The least kinetic energy at given moments

(a) A state of a particle in two dimensions has ⟨1/r⟩ = 10/9, ⟨r⟩ = 14/9, ⟨r²⟩ = 10/3, ⟨r³⟩ = 9 and ⟨r⁴⟩ = 175/6. Bound the least possible value T of ‖∇ψ‖² for such a state, with ‖ψ‖ = 1.
(b) As in (a), with ⟨1/r⟩ = 10/11, ⟨r⟩ = 19/11, ⟨r²⟩ = 87/22, ⟨r³⟩ = 123/11 and ⟨r⁴⟩ = 75/2.
(c) As in (a), with ⟨1/r⟩ = 34/41, ⟨r⟩ = 74/41, ⟨r²⟩ = 174/41, ⟨r³⟩ = 501/41 and ⟨r⁴⟩ = 3405/82.

Bounds are rounded outwards (lower ones down, upper ones up). Gaps and percentages come from the rounded numbers as printed.

(a) Every real W(r) gives T ≥ ⟨div W − W²⟩, where div W = W′ + W/r. For W = ΣaᵢWᵢ that is a·b − a·Ma, with bᵢ = ⟨div Wᵢ⟩ and Mᵢⱼ = ⟨WᵢWⱼ⟩, and it is largest at Ma = b/2.

Take W₁ = 1:
  b₁ = ⟨1/r⟩ = 10/9
  M₁₁ = 1
The best field is W = 5/9, so T ≥ ((5/9)·(10/9))/2 = 25/81 > 0.30864.

Add W₂ = r:
  b₂ = 2
  M₁₂ = ⟨r⟩ = 14/9
  M₂₂ = ⟨r²⟩ = 10/3
The best field is W = 11r/74 + 12/37, so T ≥ ((12/37)·(10/9) + (11/74)·2)/2 = 73/222 > 0.32882.

Add W₃ = r²:
  b₃ = ⟨3r⟩ = 14/3
  M₁₃ = ⟨r²⟩ = 10/3
  M₂₃ = ⟨r³⟩ = 9
  M₃₃ = ⟨r⁴⟩ = 175/6
The best field is W = −19r²/472 + 299r/944 + 93/472, so T ≥ ((93/472)·(10/9) + (299/944)·2 − (19/472)·(14/3))/2 = 941/2832 > 0.33227.

The given moments are those of ψ = (1 + r)φ with φ = e^(−r), as follows from ⟨rⁿ⁺¹⟩/⟨rⁿ⟩ = (n + 2)/2 under φ². In those averages
  norm = ⟨r² + 2r + 1⟩ = 3/2 + 2 + 1 = 9/2
  kinetic = ⟨r²⟩ = 3/2
so T ≤ (3/2)/(9/2) = 1/3 < 0.33334.

So 0.33227 ≤ T ≤ 0.33334, a gap of 0.32% of the upper bound. The successive lower bounds 0.30864, 0.32882 and 0.33227 reach 92.6%, 98.6% and 99.68% of it.

(b) Take W₁ = 1:
  b₁ = ⟨1/r⟩ = 10/11
  M₁₁ = 1
The best field is W = 5/11, so T ≥ ((5/11)·(10/11))/2 = 25/121 > 0.2066.

Add W₂ = r:
  b₂ = 2
  M₁₂ = ⟨r⟩ = 19/11
  M₂₂ = ⟨r²⟩ = 87/22
The best field is W = 52r/235 + 17/235, so T ≥ ((17/235)·(10/11) + (52/235)·2)/2 = 657/2585 > 0.2541.

Add W₃ = r²:
  b₃ = ⟨3r⟩ = 57/11
  M₁₃ = ⟨r²⟩ = 87/22
  M₂₃ = ⟨r³⟩ = 123/11
  M₃₃ = ⟨r⁴⟩ = 75/2
The best field is W = −584r²/8149 + 4420r/8149 − 1621/8149, so T ≥ (−(1621/8149)·(10/11) + (4420/8149)·2 − (584/8149)·(57/11))/2 = 23871/89639 > 0.2663.

The given moments are those of ψ = (1 + 2r)φ with φ = e^(−r), as follows from ⟨rⁿ⁺¹⟩/⟨rⁿ⟩ = (n + 2)/2 under φ². In those averages
  norm = ⟨4r² + 4r + 1⟩ = 6 + 4 + 1 = 11
  kinetic = ⟨4r² − 4r + 1⟩ = 6 − 4 + 1 = 3
so T ≤ 3/11 < 0.2728.

So 0.2663 ≤ T ≤ 0.2728, a gap of 2.4% of the upper bound. The successive lower bounds 0.2066, 0.2541 and 0.2663 reach 76%, 93.1% and 97.6% of it.

(c) Take W₁ = 1:
  b₁ = ⟨1/r⟩ = 34/41
  M₁₁ = 1
The best field is W = 17/41, so T ≥ ((17/41)·(34/41))/2 = 289/1681 > 0.1719.

Add W₂ = r:
  b₂ = 2
  M₁₂ = ⟨r⟩ = 74/41
  M₂₂ = ⟨r²⟩ = 174/41
The best field is W = 423r/1658 − 38/829, so T ≥ (−(38/829)·(34/41) + (423/1658)·2)/2 = 16051/67978 > 0.2361.

Add W₃ = r²:
  b₃ = ⟨3r⟩ = 222/41
  M₁₃ = ⟨r²⟩ = 174/41
  M₂₃ = ⟨r³⟩ = 501/41
  M₃₃ = ⟨r⁴⟩ = 3405/82
The best field is W = −4887r²/55144 + 73323r/110288 − 22565/55144, so T ≥ (−(22565/55144)·(34/41) + (73323/110288)·2 − (4887/55144)·(222/41))/2 > 0.2552.

The given moments are those of ψ = (1 + 3r)φ with φ = e^(−r), as follows from ⟨rⁿ⁺¹⟩/⟨rⁿ⟩ = (n + 2)/2 under φ². In those averages
  norm = ⟨9r² + 6r + 1⟩ = 27/2 + 6 + 1 = 41/2
  kinetic = ⟨9r² − 12r + 4⟩ = 27/2 − 12 + 4 = 11/2
so T ≤ (11/2)/(41/2) = 11/41 < 0.2683.

So 0.2552 ≤ T ≤ 0.2683, a gap of 4.9% of the upper bound. The successive lower bounds 0.1719, 0.2361 and 0.2552 reach 64%, 88% and 95.1% of it.